Bound states of a network with three attractive vertices and two leads

The wires are DE, EH, FG of length 1; AB, AC, CD, DF, EG of length 2. Half-infinite leads start at A and F. A continuous ψ has the energy ∫ψ′² + Σαψ(vertex)², with α = −1/2 at C, E and G; α = 0 at A, B, D and H; α = 1 at F. Count the levels λ = −κ² below the continuum, and bound them.

Bounds on λ and κ are rounded outwards (lower ones down, upper ones up), and for the supersolution κ coth κℓ is rounded down and κ/sinh κℓ up. Percentages and factors come from the printed bounds, and are rounded up.

For given vertex values, named after the vertices, the least energy is approached with ψ linear on the wires and nearly constant on the leads:

A² + B²/2 + C²/2 + 2D² + 2E² + 5F²/2 + G² + H² − AB − AC − CD − 2DE − DF − EG − 2EH − 2FG
= (1/2)(B − A)² + (1/2)(A − C)² + (H − E)² + (E − D − G/2)² + (5/2)(F − D/5 − 2G/5)² + (7/20)(G − 2D)² − (1/2)(D + C)² + (1/2)C².

With one negative square, there is exactly one negative level.

Cutting every wire at its midpoint lowers all levels, and forcing ψ = 0 at a vertex's neighbours raises the lowest. Either way, each attractive vertex is left at the centre of a star, whose κ solves one equation.

vertex | cut star | pinned star
C | κ[2 tanh(κ)] = 1/2, κ ≤ 0.522 | unbound: Σ1/ℓ = 1 ≥ 1/2
E | κ[2 tanh(κ/2) + tanh(κ)] = 1/2, κ ≤ 0.514 | unbound: Σ1/ℓ = 5/2 ≥ 1/2
G | κ[tanh(κ/2) + tanh(κ)] = 1/2, κ ≤ 0.602 | unbound: Σ1/ℓ = 3/2 ≥ 1/2

So λ₁ ≥ −0.363. No pinned star binds, though the network does.

For given vertex values, the least energy plus κ²∫ψ² is a quadratic form. Its matrix Q has the diagonal α + κ×(leads) + Σκ coth κℓ and the off-diagonals −κ/sinh κℓ. At κ = 0.29, (κ coth κℓ, κ/sinh κℓ) is (1.027, 0.987) for ℓ = 1; (0.554, 0.474) for ℓ = 2. Rounded down and applied to (47, 41, 97, 77, 100, 41, 82, 97), Q gives

A: 1.398×47 − 0.474×(41 + 97) = 0.294
B: 0.554×41 − 0.474×47 = 0.436
C: 0.608×97 − 0.474×(47 + 77) = 0.2
D: 2.135×77 − 0.474×(97 + 41) − 0.987×100 = 0.283
E: 2.108×100 − 0.987×(77 + 97) − 0.474×82 = 0.194
F: 2.871×41 − 0.474×77 − 0.987×82 = 0.279
G: 1.081×82 − 0.474×100 − 0.987×41 = 0.775
H: 1.027×97 − 0.987×100 = 0.919

Such a positive vector with no negative row (a supersolution) makes Q positive semidefinite, so λ₁ ≥ −0.0841. In general Q has one negative pivot for each level below −κ². Take the pivots from A to H.

At κ = 0.281 they are 1.38, 0.389, 0.372, 1.52, 1.46, 2.65, 0.478, 0.0021, and at 0.28 the negative one is H's −0.0028, so −0.07897 ≤ λ₁ ≤ −0.07840.

Against that upper bound, κ² of the deepest cut star overstates the binding energy by at most a factor of 4.7, and the supersolution, with κ set just above the numerical ground state's, overstates it by at most 7.3%.

With R the inverse of the zero-energy form's matrix, changing one α by −1/Rᵥᵥ makes that form singular, and a level passes through zero.

vertex | α | Rᵥᵥ | the count becomes
A | 0 | 4 | 2 for α < −1/4
B | 0 | 6 | 2 for α < −1/6 ≈ −0.167
C | −1/2 | 2 | 2 for α < −1
D | 0 | 0 | 1 for every α
E | −1/2 | 12/7 | 2 for α < −13/12 ≈ −1.08
F | 1 | 6/7 | 2 for α < −1/6 ≈ −0.167
G | −1/2 | 20/7 | 2 for α < −17/20 ≈ −0.850
H | 0 | 19/7 | 2 for α < −7/19 ≈ −0.368